Barta's bound for the XY model on a ring of 5 diamonds

For 15 spins 1/2, H = Σ (−SᵢˣSⱼˣ − SᵢʸSⱼʸ) over 25 bonds: the path 1–2–…–15, 1–3, 1–14, 1–15, 2–4, 4–6, 5–7, 7–9, 8–10, 10–12, 11–13, 13–15. Bound the lowest energy E with total Sᶻ = 1/2, and the step from E to the lowest energy with Sᶻ = 3/2.

Bounds are rounded outwards (lower ones down, upper ones up) unless marked “about”, and the stars' minima are rounded down. Errors and the step's range come from the printed bounds.

Every exchange element is −1/2, though the graph has odd loops, so E ≥ min Hψ/ψ for any ψ > 0 on the 6435 configurations with 7 spins down. If a counts antiparallel bonds, ψ = 1 has Hψ/ψ = −0.5a. As a is at most 18 and averages 25×2×7×8/(15×14) = 40/3, −9 ≤ E ≤ −6.666.

Take ψ = tᵃ with t = 1.09. Exchanging an antiparallel bond's spins adds −½t^(the change in a) to the diagonal energy. The worst configuration at each a:
a | configurations | down spins of the worst | Hψ/ψ
18 | 60 | {1,2,5,6,8,10,13} | −½(2 + 12t⁻¹ + 4t⁻³) ≥ −8.049
17 | 320 | {1,2,4,7,8,11,13} | −½(2t + 3 + 10t⁻¹ + 2t⁻³) ≥ −7.950
16 | 740 | {1,2,5,7,8,11,13} | −½(6t + 4 + 6t⁻¹) ≥ −8.023
15 | 1110 | {1,2,5,7,8,11,14} | −½(8t + 5 + 2t⁻¹) ≥ −7.778
14 | 1160 | {1,2,5,7,10,11,12} | −½(2t³ + 6t + 2 + 4t⁻¹) ≥ −7.400
13 | 900 | {1,2,3,7,8,11,12} | −½(4t³ + 4t + 1 + 4t⁻¹) ≥ −7.105
12 | 795 | {1,2,3,7,8,10,11} | −½(5t³ + 3t + 2 + t⁻¹ + t⁻³) ≥ −6.718
11 | 600 | {1,2,3,7,8,9,11} | −½(6t³ + 3t + 1 + t⁻³) ≥ −6.407
10 | 300 | {1,2,3,4,8,10,11} | −½(6t³ + 2t + 2) ≥ −5.976
9 | 240 | {1,2,3,8,9,10,11} | −½(8t³ + 1) ≥ −5.681
8 | 135 | {1,2,3,4,8,9,10} | −½(8t³) ≥ −5.181
7 | 50 | {2,3,4,5,7,8,9} | −½(4t³ + 2t + 1) ≥ −4.181
5 | 20 | {2…8} | −½(4t³ + 1) ≥ −3.091
4 | 5 | {1…7} | −½(4t³) ≥ −2.591
So E ≥ −8.049. Raising t worsens the row a = 16, and lowering it a = 18. Numerically, those values of a hold 29% and 3.1% of the true state's weight.

For comparison, a star of d bonds with Sᶻ = m has its lowest level at −Δ/4 − ½√((d+1)²/4 + (Δ² − 1)m²) if |m| ≤ (d − 1)/2, where Δ = 0 is the zz coupling. Its polarized states, at Δd/4, lie higher. H is half the sum of the stars of 3 and 4 bonds around every site, with the minima −4/4 and −½√(2.5² − 1×0.5²), so E ≥ ½(−10×1 − 5×1.225) = −8.0625.

The eigenvector certifies −7.30742 ≤ E ≤ −7.30741. Barta's and Rayleigh's bounds, each optimized, with parameters counted after symmetry and errors relative to that upper end:
  tᵃ (1 parameter): −8.024 (9.8%) and −7.181 (1.7%)
  a factor per bond and site (3 parameters): −7.845 (7.4%) and −7.218 (1.2%)
  + pairs at distance 2 (5 parameters): −7.550 (3.3%) and −7.288 (0.27%)
  + all pairs (7 parameters): −7.334 (0.36%) and −7.30728 (0.0018%)
Rayleigh's best t is about 1.230, and at its unrounded value Barta's bound is about −8.3.

With 6 spins down, such functions give [−7.097, −7.0432]. So by them alone the step lies between −7.097 + 7.30728 = 0.21028 and −7.0432 + 7.334 = 0.2908. That sector's eigenvector certifies [−7.04358, −7.04357], and the two eigenvectors narrow the difference to [0.26383, 0.26385].